A local energy with a node for an inverse-square-plus-quartic potential in five dimensions

(a) A particle in five dimensions has H = −∇² + V with V = 4r⁴ + 4/r² (ħ²/2m = 1). E₀ < E₁ < … are its levels among radial states. Bound the excited level E₁.
(b) A particle in five dimensions has H = −∇² + V with V = 4r⁴ + 6/r² (ħ²/2m = 1). E₀ < E₁ < … are its levels with angular momentum ℓ = 1. Bound the excited level E₁.
(c) A particle in five dimensions has H = −∇² + V with V = 4r⁴ + 8/r² (ħ²/2m = 1). E₀ < E₁ < … are its levels with angular momentum ℓ = 2. Bound the excited level E₁.

Bounds are rounded outwards (lower ones down, upper ones up). Gaps and percentages come from the rounded numbers as printed.

(a) Here ∇²ψ = ψ″ + 4ψ′/r, with weight r⁴.

Let ξ = P exp(−∫W dr) have one node. States that vanish at ξ's node form a subspace of codimension one, on which Barta's argument works on each side, so E₁ ≥ inf U with U = Hξ/ξ = V + div W − W² + (2WP′ − ∇²P)/P and div W = W′ + 4W/r. W is chosen to cancel the pole, and primes mean d/dr.

Take P = r² − 1 and W = 5r/2. Then
  2WP′ − ∇²P = 10r² − 10 = 10(r² − 1)
  V + div W − W² = 4r⁴ − 25r²/4 + 25/2 + 4/r²
  U = 4r⁴ − 25r²/4 + 45/2 + 4/r²
  r²(U − 189/8) = 4r⁶ − 25r⁴/4 − 9r²/8 + 4 = (r² − 9/8)²(4r² + 11/4) + 133/256 ≥ 0
so E₁ ≥ 189/8 > 23.62.

Take P = r² − 1 and W = 7r/2 − 1/r. Then
  2WP′ − ∇²P = 14r² − 14 = 14(r² − 1)
  V + div W − W² = 4r⁴ − 49r²/4 + 49/2
  U = 4r⁴ − 49r²/4 + 77/2
  U − 29 = 4r⁴ − 49r²/4 + 19/2 = 4(r² − 49/32)² + 31/256 ≥ 0
so E₁ ≥ 29.

Upper bound. The eigenvalues of H on any two-dimensional subspace, its Ritz values, lie above E₀ and E₁ in turn. Take φ = r^(3/2) e^(−2r²) and the orthogonal χ = (r² − 1)φ. Matrix elements are taken as (g, Hh) = ∫(g′h′ + Vgh). Averaging over the normalized φ², ⟨rⁿ⁺²⟩/⟨rⁿ⟩ = (n + 8)/8, so ⟨1/r²⟩ = 4/3, ⟨r²⟩ = 1, ⟨r⁴⟩ = 5/4, ⟨r⁶⟩ = 15/8 and ⟨r⁸⟩ = 105/32. Then
  (φ, Hφ) = ⟨4r⁴ + 16r² − 12 + 25/(4r²)⟩ = 5 + 16 − 12 + 25/3 = 52/3
  (φ, Hχ) = ⟨4r⁶ + 12r⁴ − 36r² + 85/4 − 25/(4r²)⟩ = 15/2 + 15 − 36 + 85/4 − 25/3 = −7/12
  (χ, Hχ) = ⟨4r⁸ + 8r⁶ − 56r⁴ + 289r²/4 − 61/2 + 25/(4r²)⟩ = 105/8 + 15 − 70 + 289/4 − 61/2 + 25/3 = 197/24
  ‖χ‖² = ⟨r⁴ − 2r² + 1⟩ = 5/4 − 2 + 1 = 1/4
The Ritz values solve (E − 52/3)(E − 197/6) = 49/36, so E₀ ≤ 301/12 − √((31/4)² + 49/36) < 17.25 and E₁ ≤ 301/12 + √((31/4)² + 49/36) < 32.93.

So 29.00 ≤ E₁ ≤ 32.93, a gap of 25% of the spacing E₁ − E₀ (15.6). Numerically (uncertified) E₁ ≈ 32.769. On the same scale the lower bounds 23.62 and 29.00 miss it by 59% and 24%, and the upper by 1.0%.

(b) Writing ψ = rYf(r), with Y a spherical harmonic, makes f a radial function in 7 dimensions, with ∇²f = f″ + 6f′/r and weight r⁶.

States that vanish at ξ's node form a subspace of codimension one, on which Barta's argument works on each side, so E₁ ≥ inf U with U = Hξ/ξ = V + div W − W² + (2WP′ − ∇²P)/P and div W = W′ + 6W/r.

Take P = r² − 1 and W = 7r/2. Then
  2WP′ − ∇²P = 14r² − 14 = 14(r² − 1)
  V + div W − W² = 4r⁴ − 49r²/4 + 49/2 + 6/r²
  U = 4r⁴ − 49r²/4 + 77/2 + 6/r²
  r²(U − 259/8) = 4r⁶ − 49r⁴/4 + 49r²/8 + 6 = (r² − 7/4)²(4r² + 7/4) + 41/64 ≥ 0
so E₁ ≥ 259/8 > 32.3.

Take P = r² − 4/3 and W = 10r/3 − 17/(18r). Then
  2WP′ − ∇²P = 40r²/3 − 160/9 = (40/3)(r² − 4/3)
  V + div W − W² = 4r⁴ − 100r²/9 + 800/27 + 125/(324r²)
  U = 4r⁴ − 100r²/9 + 1160/27 + 125/(324r²)
  r²(U − 71/2) = 4r⁶ − 100r⁴/9 + 403r²/54 + 125/324 = 4r²(r² − 17/12)² + (2/9)(r² − 61/48)² + 31/1152 ≥ 0
so E₁ ≥ 71/2 = 35.5.

Upper bound. Take φ = r² e^(−9r²/4) and the orthogonal χ = (r² − 11/9)φ. Averaging over the normalized φ², ⟨rⁿ⁺²⟩/⟨rⁿ⟩ = (n + 11)/9, so ⟨1/r²⟩ = 1, ⟨r²⟩ = 11/9, ⟨r⁴⟩ = 143/81, ⟨r⁶⟩ = 715/243 and ⟨r⁸⟩ = 12155/2187. Then
  (φ, Hφ) = ⟨4r⁴ + 81r²/4 − 18 + 10/r²⟩ = 572/81 + 99/4 − 18 + 10 = 7715/324
  (φ, Hχ) = ⟨4r⁶ + 553r⁴/36 − 207r²/4 + 36 − 110/(9r²)⟩ = 2860/243 + 79079/2916 − 253/4 + 36 − 110/9 = −851/1458
  (χ, Hχ) = ⟨4r⁸ + 377r⁶/36 − 12883r⁴/162 + 473r²/4 − 550/9 + 1210/(81r²)⟩ = 48620/2187 + 269555/8748 − 1842269/13122 + 5203/36 − 550/9 + 1210/81 = 144397/13122
  ‖χ‖² = ⟨r⁴ − 22r²/9 + 121/81⟩ = 143/81 − 242/81 + 121/81 = 22/81
The Ritz values solve (E − 7715/324)(E − 13127/324) = 724201/577368, so E₀ ≤ 10421/324 − √((451/54)² + 724201/577368) < 23.8 and E₁ ≤ 10421/324 + √((451/54)² + 724201/577368) < 40.6.

So 35.5 ≤ E₁ ≤ 40.6, a gap of 31% of the spacing E₁ − E₀ (16.7). Numerically (uncertified) E₁ ≈ 40.43. On the same scale the lower bounds 32.3 and 35.5 miss it by 49% and 30%, and the upper by 1.0%.

(c) Writing ψ = r²Yf(r), with Y a spherical harmonic, makes f a radial function in 9 dimensions, with ∇²f = f″ + 8f′/r and weight r⁸.

States that vanish at ξ's node form a subspace of codimension one, on which Barta's argument works on each side, so E₁ ≥ inf U with U = Hξ/ξ = V + div W − W² + (2WP′ − ∇²P)/P and div W = W′ + 8W/r.

Take P = r² − 3/2 and W = 3r. Then
  2WP′ − ∇²P = 12r² − 18 = 12(r² − 3/2)
  V + div W − W² = 4r⁴ − 9r² + 27 + 8/r²
  U = 4r⁴ − 9r² + 39 + 8/r²
  r²(U − 159/4) = 4r⁶ − 9r⁴ − 3r²/4 + 8 = 4r²(r² − 3/2)² + 3(r² − 13/8)² + 5/64 ≥ 0
so E₁ ≥ 159/4 = 39.75.

Take P = r² − 4/3 and W = 4r − 5/(6r). Then
  2WP′ − ∇²P = 16r² − 64/3 = 16(r² − 4/3)
  V + div W − W² = 4r⁴ − 16r² + 128/3 + 53/(36r²)
  U = 4r⁴ − 16r² + 176/3 + 53/(36r²)
  r²(U − 128/3) = 4r⁶ − 16r⁴ + 16r² + 53/36 = 4r²(r² − 2)² + 53/36 ≥ 0
so E₁ ≥ 128/3 > 42.66.

Upper bound. Take φ = r² e^(−9r²/4) and the orthogonal χ = (r² − 13/9)φ. Averaging over the normalized φ², ⟨rⁿ⁺²⟩/⟨rⁿ⟩ = (n + 13)/9, so ⟨1/r²⟩ = 9/11, ⟨r²⟩ = 13/9, ⟨r⁴⟩ = 65/27, ⟨r⁶⟩ = 1105/243 and ⟨r⁸⟩ = 20995/2187. Then
  (φ, Hφ) = ⟨4r⁴ + 81r²/4 − 18 + 12/r²⟩ = 260/27 + 117/4 − 18 + 108/11 = 36469/1188
  (φ, Hχ) = ⟨4r⁶ + 521r⁴/36 − 225r²/4 + 42 − 52/(3r²)⟩ = 4420/243 + 33865/972 − 325/4 + 42 − 156/11 = −2149/5346
  (χ, Hχ) = ⟨4r⁸ + 313r⁶/36 − 13957r⁴/162 + 577r²/4 − 754/9 + 676/(27r²)⟩ = 83980/2187 + 345865/8748 − 907205/4374 + 7501/36 − 754/9 + 676/33 = 750373/48114
  ‖χ‖² = ⟨r⁴ − 26r²/9 + 169/81⟩ = 65/27 − 338/81 + 169/81 = 26/81
The Ritz values solve (E − 36469/1188)(E − 57721/1188) = 4618201/9173736, so E₀ ≤ 47095/1188 − √((161/18)² + 4618201/9173736) < 30.67 and E₁ ≤ 47095/1188 + √((161/18)² + 4618201/9173736) < 48.62.

So 42.66 ≤ E₁ ≤ 48.62, a gap of 33% of the spacing E₁ − E₀ (17.8). Numerically (uncertified) E₁ ≈ 48.425. On the same scale the lower bounds 39.75 and 42.66 miss it by 49% and 32%, and the upper by 1.1%.